Enclosing the natural occupation numbers of MgGa

MgGa has a bond of 2.89 Å, with z pointing from Mg to Ga. Ĥ is the Coulomb Hamiltonian of 5 electrons (38 more are frozen) in 8 orbitals: 10σ² 11σ² 5π¹ of Hartree–Fock (ROHF) in cc-pVTZ, and the 5 virtual combinations closest to the ANO-RCC-MB space. Its rounded integrals define a finite-basis problem, not the continuum one. Energies are in mEh, with totals counted from E(ROHF) = −2122.869 Eh. The spin-averaged Fock levels are 10σ −443 (80% on Ga), 11σ −251 (71% on Mg), 5π −71/27, 12σ 24 (54% on Mg), 6π 94/108 and 13σ 219 (55% on Mg). Percentages are uncertified weights of orbitals on atoms and, below, of vectors in excitations i → a of the ROHF determinant (only the largest are listed).

ψ is the lowest of 252 ²B₁ states (in C₂v), and n₁ ≥ … ≥ n₈ are the eigenvalues of its spin-summed one-electron density matrix. Given sharp floors L under its energy and β under the next level, bound them from the energies E and occupations of trial states φ: Ritz vectors in the Hartree–Fock determinant's Krylov spaces. Bounds are rounded outwards. Widths are taken from the printed bounds; other table entries, intermediate steps and diagnostics use unrounded values.

As an exception, sums of occupations come from their rounded bounds. The margin (±) from Weyl's inequality is rounded up.

The second ²B₁ level (39% 11σ → 12σ), rounded down, is β = 27. A verified Cholesky factorization of Ĥ − β plus a rank-one term proves that only ψ lies below it (this step needs the whole matrix, and is not timed below). A converged Temple bound gives L ≈ −51.520. By Eckart, the angle between φ and ψ has sin²θ ≤ (E − L)/(β − L). Half of any orbital's occupation is a probability, sin²α, and no measurement separates two states by more than their angle, so α moves by at most θ. By min–max this holds for each n_k.

Krylov 4 lies 1.1445 above L, so θ ≤ arcsin √(1.1445/78.520) ≈ 0.1211. Its n₄ = 0.0847 has α = 0.2073, so ψ's lies between 2 sin²(0.2073 − θ) and 2 sin²(0.2073 + θ), in [0.014, 0.208]. Its n₂ = 1.8446 has α = 1.2883, so ψ's lies between 2 sin²(1.2883 − θ) and 2 sin²(1.2883 + θ), in [1.691, 1.949]. Weyl's inequality with the trace distance gives only n₄ = 0.0847 ± 0.242, which does not even prove it positive. The last column divides by the uncertified true n₄ = 0.108.
φ | dimension | ms to find φ | E − L | θ ≤ | true θ (uncertified) | n₂ of φ | of ψ | n₄ of φ | of ψ | width/n₄
ROHF | 1 | <0.1 | 51.5 | 0.945 | 0.37 | 2 | [0.687, 2] | 0 | [0, 1.313] | 12
Krylov 2 | 2 | 0.4 | 9.05 | 0.347 | 0.18 | 1.9223 | [1.462, 2] | 0.0472 | [0, 0.461] | 4.3
Krylov 4 | 4 | 0.6 | 1.14 | 0.122 | 0.086 | 1.8446 | [1.691, 1.949] | 0.0847 | [0.014, 0.208] | 1.8
Krylov 6 | 6 | 0.8 | 0.322 | 0.0641 | 0.049 | 1.8260 | [1.747, 1.892] | 0.1011 | [0.052, 0.165] | 1.0
Krylov 8 | 8 | 1 | 0.0676 | 0.0294 | 0.021 | 1.8240 | [1.789, 1.856] | 0.1088 | [0.083, 0.137] | 0.50
Krylov 12 | 12 | 1 | 0.00135 | 0.00415 | 0.0027 | 1.8250 | [1.8203, 1.8298] | 0.1082 | [0.1044, 0.1120] | 0.070
Krylov 16 | 16 | 2 | 8.43×10⁻⁵ | 0.00104 | 0.00088 | 1.8254 | [1.8241, 1.8266] | 0.1080 | [0.1070, 0.1090] | 0.019

With Krylov 16's θ ≤ 0.00104:
occupation | φ's natural orbital | in φ | α | in ψ
n₁ | 100% 10σ | 1.9426 | 1.4006 | [1.9418, 1.9433]
n₂ | 100% 11σ | 1.8254 | 1.2708 | [1.8241, 1.8266]
n₃ | 100% 5π | 0.9875 | 0.7792 | [0.9854, 0.9896]
n₄ | 100% 12σ | 0.1080 | 0.2345 | [0.1070, 0.1090]
n₅ | 96% 5π | 0.0440 | 0.1489 | [0.0434, 0.0447]
n₆ | 100% 6π | 0.0434 | 0.1478 | [0.0427, 0.0440]
n₇ | 96% 6π | 0.0308 | 0.1245 | [0.0303, 0.0314]
n₈ | 100% 13σ | 0.0182 | 0.0956 | [0.01784, 0.01864]

The weak occupations, from n₄ on, add up to [0.2412, 0.2478], while 5 less the others gives [0.2405, 0.2487]. Between 0.02 and 1.98, a common rule for choosing active orbitals, lie n₁ to n₇, and provably no others. Lowering L by 0.1 would widen n₄ to [0.078, 0.143], by 1 to [0.029, 0.232] and by 10 to [0, 0.596].

Varying Mg–Ga, with new orbitals, Krylov 16 gives:
Mg–Ga | E − L | β − L | θ ≤ | n₂ of φ | of ψ | n₄ of φ | of ψ
2.50 Å | 9.00×10⁻⁵ | 81 | 0.00106 | 1.8110 (11σ) | [1.8097, 1.8123] | 0.1295 (12σ) | [0.1284, 0.1306]
2.89 Å | 8.43×10⁻⁵ | 79 | 0.00104 | 1.8254 (11σ) | [1.8241, 1.8266] | 0.1080 (12σ) | [0.1070, 0.1090]
3.40 Å | 7.94×10⁻⁵ | 78 | 0.00102 | 1.8414 (11σ) | [1.8402, 1.8425] | 0.0772 (12σ) | [0.0763, 0.0780]

So n₄ falls at each step from 2.50 Å to 3.40 Å.